4 fermions (3 up, 1 down) with Coulomb and linear forces in 3D

In the 3D continuum (ħ = 1), 4 fermions (3 up, 1 down) have H = Σ pᵢ²/2 + Σ (−1/rᵢⱼ + rᵢⱼ/10), with 6 pairs. Bound the lowest energy E at zero total momentum.

Final and intermediate bounds are rounded outwards (lower ones down, upper ones up), with their coefficients rounded in the safe direction. Gaps come from the printed numbers.

1. Hall and Post's identity. At zero total momentum Σ pᵢ² = Σ (pᵢ − pⱼ)²/4, so H is 1/2 of a sum over pairs of h = −∇² − 2/r + r/5. Total spin at least 1 makes at least 3·4·2/8 + 1 = 4 of the 6 pairs triplets on average, and those are odd in r. Odd levels lie higher, so that least number is the worst case.

2. A Coulomb envelope. Positive powers of r are convex in 1/r, so they lie above their tangents, and −∇² − g/r ≥ −g²/(2ℓ + 2)² at angular momentum ℓ.
Touching at r = 0.9, h ≥ −∇² + 0.36 − 2.162/r ≥ 0.36 − 2.162²/4 ≥ −0.8086 for even pairs.
Touching at r = 2.5, h ≥ −∇² + 1 − 3.25/r ≥ 1 − 3.25²/16 ≥ 0.3398 for odd pairs.
So E ≥ (−0.8086) + 2·0.3398 = −0.129.

3. Local energies. If φu > 0 and Q = r(h − ε)(φu)/φ ≥ 0, then h ≥ ε at that angular momentum, by Barta's inequality. The polynomial u is the series solution of Q = 0, cut off and rounded down.
Even pairs are lowest at ℓ = 0.
ε = −0.76, φ = exp(−1.3r): Q = −ru″ − (2 − 2.6r)u′ + (0.6 − 0.93r + 0.2r²)u.
Then u = 1 + 0.3r gives Q ≥ 0.03r − 0.079r² + 0.06r³ ≥ 0, as 0.079² ≤ 4·0.03·0.06.
ε = −0.735, φ = exp(−1.5r): Q = −ru″ − (2 − 3r)u′ + (1 − 1.515r + 0.2r²)u.
Then u = 1 + 0.5r + 0.0808r² gives Q ≥ 0.0002r + 0.0081r² − 0.02242r³ + 0.01616r⁴ ≥ 0, as 0.02242² ≤ 4·0.0081·0.01616.
ε = −0.7242, φ = exp(−1.7r): Q = −ru″ − (2 − 3.4r)u′ + (1.4 − 2.1658r + 0.2r²)u.
Then u = 1 + 0.7r + 0.199r² + 0.0263r³ gives Q ≥ 0.0002r + 0.00014r² + 0.01408r³ − 0.01717r⁴ + 0.00526r⁵ ≥ 0, as 0.01717² ≤ 4·0.01408·0.00526.
Odd pairs are lowest at ℓ = 1.
ε = 0.38, φ = r·exp(−r): Q = −ru″ − (4 − 2r)u′ + (2 − 1.38r + 0.2r²)u.
Then u = 1 + 0.5r gives Q ≥ 0.62r − 0.49r² + 0.1r³ ≥ 0, as 0.49² ≤ 4·0.62·0.1.
ε = 0.41, φ = r·exp(−1.2r): Q = −ru″ − (4 − 2.4r)u′ + (2.8 − 1.85r + 0.2r²)u.
Then u = 1 + 0.7r + 0.179r² gives Q ≥ 0.2654r² − 0.1912r³ + 0.0358r⁴ ≥ 0, as 0.1912² ≤ 4·0.2654·0.0358.
ε = 0.426, φ = r·exp(−1.4r): Q = −ru″ − (4 − 2.8r)u′ + (3.6 − 2.386r + 0.2r²)u.
Then u = 1 + 0.9r + 0.337r² + 0.0640r³ gives Q ≥ 0.004r + 0.001r² + 0.1439r³ − 0.08531r⁴ + 0.0128r⁵ ≥ 0, as 0.08531² ≤ 4·0.1439·0.0128.
The first polynomials give E ≥ (−0.76) + 2·0.38 = 0, and the last E ≥ (−0.7242) + 2·0.426 ≥ 0.127.

4. A trial state. Fill the unit oscillator's orbitals, labelled by Cartesian quanta: (0,0,0) (1,0,0) (0,1,0) for spin up; (0,0,0) for spin down. The pair distribution follows from the form factors ⟨a|e^(ik·r)|b⟩, quoted without e^(−x/2), where x = k²/2. Each mode contributes the Laguerre polynomial Lₙ(y) on the diagonal, and the squared modulus (m!/n!)y^(n−m)[Lₘ^(n−m)(y)]² between m < n quanta, with y half the square of that component of k. The squared form factors between different orbitals average to x/3 for (0,0,0)(1,0,0), (0,0,0)(0,1,0); x²/15 for (1,0,0)(0,1,0).
Averaged over directions, the square of the diagonal form factors' sum is 16 − 16x/3 + 8x²/15.
Exchange removes the sum of all squared moduli, 3 + 8x²/15 (spin up) and 1 (spin down).
Halving the rest, Σ⟨e^(ik·rᵢⱼ)⟩ = (6 − 8x/3)e^(−x). By Fourier transformation, xʲe^(−x) adds to ⟨rˢ⟩ the Gaussian's value times (−s/2)(1 − s/2)…(j − 1 − s/2).
In Σ⟨1/rᵢⱼ⟩ the powers of x count as 1, 1/2 times √(2/π), which gives (6 − 4/3)·√(2/π) ≥ 3.7234.
In Σ⟨rᵢⱼ⟩ the powers of x count as 1, −1/2 times 2√(2/π), which gives (6 + 4/3)·2√(2/π) ≤ 11.703.
No particle can lose a quantum, so the centre of mass is in its ground state, and the relative motion has the oscillator energy 2 + 9/2 = 13/2, half of it kinetic.

5. The upper bound. Stretching that state by t gives ⟨H⟩ ≤ 13/(4t²) − 3.7234/t + 1.1703t. At t = 1.2, E ≤ 0.559.

Result: 0.127 ≤ E ≤ 0.559. Relative to the trial state's kinetic energy, (13/4)/1.2² ≈ 2.26, the gaps are 30.4% (Coulomb envelope), 24.7% (first polynomial) and 19.1% (last polynomial). The pair's numerical solution, which guided each ε, would give 0.167 (uncertified).

Second case. 4 fermions (3 up, 1 down) have H = Σ pᵢ²/2 + Σ (−1/rᵢⱼ + rᵢⱼ/4), with 6 pairs.

1. Hall and Post's identity. At zero total momentum Σ pᵢ² = Σ (pᵢ − pⱼ)²/4, so H is 1/2 of a sum over pairs of h = −∇² − 2/r + r/2. Total spin at least 1 makes at least 3·4·2/8 + 1 = 4 of the 6 pairs triplets on average, and those are odd in r.

2. A Coulomb envelope.
Touching at r = 0.8, h ≥ −∇² + 0.8 − 2.32/r ≥ 0.8 − 2.32²/4 = −0.5456 for even pairs.
Touching at r = 2, h ≥ −∇² + 2 − 4/r ≥ 2 − 4²/16 = 1 for odd pairs.
So E ≥ (−0.5456) + 2 ≥ 1.454.

3. Local energies.
Even pairs are lowest at ℓ = 0.
ε = −0.43, φ = exp(−1.5r): Q = −ru″ − (2 − 3r)u′ + (1 − 1.82r + 0.5r²)u.
Then u = 1 + 0.5r gives Q ≥ 0.18r − 0.41r² + 0.25r³ ≥ 0, as 0.41² ≤ 4·0.18·0.25.
ε = −0.377, φ = exp(−1.8r): Q = −ru″ − (2 − 3.6r)u′ + (1.6 − 2.863r + 0.5r²)u.
Then u = 1 + 0.8r + 0.2161r² gives Q ≥ 0.0004r + 0.11128r² − 0.21870r³ + 0.10805r⁴ ≥ 0, as 0.21870² ≤ 4·0.11128·0.10805.
ε = −0.366, φ = exp(−2.1r): Q = −ru″ − (2 − 4.2r)u′ + (2.2 − 4.044r + 0.5r²)u.
Then u = 1 + 1.1r + 0.4993r² + 0.1120r³ gives Q ≥ 0.0002r + 0.00018r² + 0.18843r³ − 0.20328r⁴ + 0.056r⁵ ≥ 0, as 0.20328² ≤ 4·0.18843·0.056.
Odd pairs are lowest at ℓ = 1.
ε = 1.07, φ = r·exp(−1.3r): Q = −ru″ − (4 − 2.6r)u′ + (3.2 − 2.76r + 0.5r²)u.
Then u = 1 + 0.8r gives Q ≥ 1.88r − 1.71r² + 0.4r³ ≥ 0, as 1.71² ≤ 4·1.88·0.4.
ε = 1.12, φ = r·exp(−1.5r): Q = −ru″ − (4 − 3r)u′ + (4 − 3.37r + 0.5r²)u.
Then u = 1 + r + 0.36r² gives Q ≥ 0.03r + 0.73r² − 0.714r³ + 0.18r⁴ ≥ 0, as 0.714² ≤ 4·0.73·0.18.
ε = 1.16, φ = r·exp(−1.8r): Q = −ru″ − (4 − 3.6r)u′ + (5.2 − 4.4r + 0.5r²)u.
Then u = 1 + 1.3r + 0.704r² + 0.194r³ gives Q ≥ 0.0176r² + 0.6564r³ − 0.5016r⁴ + 0.097r⁵ ≥ 0, as 0.5016² ≤ 4·0.6564·0.097.
The first polynomials give E ≥ (−0.43) + 2·1.07 = 1.71, and the last E ≥ (−0.366) + 2·1.16 = 1.954.

4. A trial state. As in the last case.

5. The upper bound. Stretching that state by t gives ⟨H⟩ ≤ 13/(4t²) − 3.7234/t + 2.9258t. At t = 1, E ≤ 2.453.

Result: 1.954 ≤ E ≤ 2.453. Relative to the trial state's kinetic energy, (13/4)/1² = 3.25, the gaps are 30.7% (Coulomb envelope), 22.9% (first polynomial) and 15.4% (last polynomial). The pair's numerical solution would give 2.053 (uncertified).